Bounds without integrals for a soft Coulomb potential in three dimensions

(a) A particle in three dimensions has H = −∇² + V with V = −6/√(1 + r²) + 1/(1 + r²) (ħ²/2m = 1). E₀ is its lowest energy. Enclose E₀ between the extremes of local energies.
(b) As in (a), with V = −6/√(1 + r²) + 4/(1 + r²).
(c) As in (a), with V = −6/√(1 + r²) + 6/(1 + r²).

Bounds are rounded outwards (lower ones down, upper ones up). Gaps and percentages come from the rounded numbers as printed.

(a) The ground state has no node, so work among radial states. Here ∇²ψ = ψ″ + 2ψ′/r, with weight r². Put y = 1/√(1 + r²) ∈ (0, 1], so that y′ = −ry³, r² = 1/y² − 1 and V = y² − 6y.

The positive function φ = exp(−∫W dr) has the local energy U = Hφ/φ = V + div W − W², where div W = W′ + 2W/r. Barta's inequality gives E₀ ≥ inf U. If φ has finite energy, its energy is an average of U, so E₀ ≤ sup U too.

With W = r(ay + by²), U = −a² + (−2ab + 2a − 6)y + (a² − b² + b + 1)y² + (2ab + a)y³ + (b² + 2b)y⁴, and inf U is largest near a = 1.39 and b = −0.501. For W = r(139y/100 − y²/2),
  div W = 139y/50 − y²/2 + 139y³/100 − y⁴ and W² = 19321/10000 − 139y/100 − 16821y²/10000 + 139y³/100 − y⁴/4
  U = −19321/10000 − 183y/100 + 21821y²/10000 − 3y⁴/4
  U + 47/20 = (y − 1/2)²[(1 − y)(3/2 + 3y/4) + 21711/620000] + (52441/620000)(y − 291/458)² ≥ 0
so E₀ ≥ −47/20 = −2.35.

The same form can make sup U small instead. For W = r(38y/25 − 18y²/25),
  div W = 76y/25 − 18y²/25 + 38y³/25 − 36y⁴/25 and W² = 1444/625 − 1368y/625 − 224y²/125 + 1368y³/625 − 324y⁴/625
  U = −1444/625 − 482y/625 + 259y²/125 − 418y³/625 − 576y⁴/625
  −57/25 − U = (y − 2/3)²(91/1875 + 1186y/625 + 576y²/625) + (149/16875 − 14y/1875) ≥ 0
so E₀ ≤ −57/25 = −2.28. Here W → 38/25 as r → ∞, so φ decays.

So −2.350 ≤ E₀ ≤ −2.280, a gap of 3.0% of the binding energy. Numerically (uncertified) E₀ ≈ −2.3281. On the same scale the lower bound misses it by 0.94%, and the upper by 2.1%.

(b) Put y = 1/√(1 + r²) ∈ (0, 1], so that y′ = −ry³, r² = 1/y² − 1 and V = 4y² − 6y.

With W = r(ay + by²), U = −a² + (−2ab + 2a − 6)y + (a² − b² + b + 4)y² + (2ab + a)y³ + (b² + 2b)y⁴, and inf U is largest near a = 1.02 and b = −0.835. For W = r(y − 4y²/5),
  div W = 2y − 4y²/5 + y³ − 8y⁴/5 and W² = 1 − 8y/5 − 9y²/25 + 8y³/5 − 16y⁴/25
  U = −1 − 12y/5 + 89y²/25 − 3y³/5 − 24y⁴/25
  U + 291/200 = (y − 5/12)²[(1 − y)(59/25 + 24y/25) + 43/7440] + (289/1488)(y − 487/1020)² ≥ 0
so E₀ ≥ −291/200 = −1.455.

The same form can make sup U small instead. For W = r(19y/16 − 21y²/16),
  div W = 19y/8 − 21y²/16 + 19y³/16 − 21y⁴/8 and W² = 361/256 − 399y/128 + 5y²/16 + 399y³/128 − 441y⁴/256
  U = −361/256 − 65y/128 + 19y²/8 − 247y³/128 − 231y⁴/256
  −41/30 − U = (y − 1/2)²(2889/78848 + 725y/256 + 231y²/256) + (15/77)(y − 403/960)² ≥ 0
so E₀ ≤ −41/30 < −1.366. Here W → 19/16 as r → ∞, so φ decays.

So −1.455 ≤ E₀ ≤ −1.366, a gap of 11% of the zero-point energy (0.831). Numerically (uncertified) E₀ ≈ −1.4190. On the same scale the lower bound misses it by 4.3%, and the upper by 6.4%.

(c) Put y = 1/√(1 + r²) ∈ (0, 1], so that y′ = −ry³, r² = 1/y² − 1 and V = 6y² − 6y.

With W = r(ay + by²), U = −a² + (−2ab + 2a − 6)y + (a² − b² + b + 6)y² + (2ab + a)y³ + (b² + 2b)y⁴, and inf U is largest near a = 0.876 and b = −1.23. For W = r(21y/25 − 6y²/5),
  div W = 42y/25 − 6y²/5 + 21y³/25 − 12y⁴/5 and W² = 441/625 − 252y/125 + 459y²/625 + 252y³/125 − 36y⁴/25
  U = −441/625 − 288y/125 + 2541y²/625 − 147y³/125 − 24y⁴/25
  U + 27/25 = (1 − y)[(y − 2/5)²(101/250 + 24y/25) + (5/2)(y − 44/125)²] ≥ 0
so E₀ ≥ −27/25 = −1.08.

The same form can make sup U small instead. For W = r(51y/50 − 44y²/25),
  div W = 51y/25 − 44y²/25 + 51y³/50 − 88y⁴/25 and W² = 2601/2500 − 2244y/625 + 5143y²/2500 + 2244y³/625 − 1936y⁴/625
  U = −2601/2500 − 231y/625 + 5457y²/2500 − 3213y³/1250 − 264y⁴/625
  −101/100 − U = y(y − 5/12)²(3653/1250 + 264y/625) + (112/625)(y − 2/5)² + 27/15625 + 5039y/900000 ≥ 0
so E₀ ≤ −101/100 = −1.01. Here W → 51/50 as r → ∞, so φ decays.

So −1.080 ≤ E₀ ≤ −1.010, a gap of 15% of the zero-point energy (0.455). Numerically (uncertified) E₀ ≈ −1.0455. On the same scale the lower bound misses it by 7.6%, and the upper by 7.8%.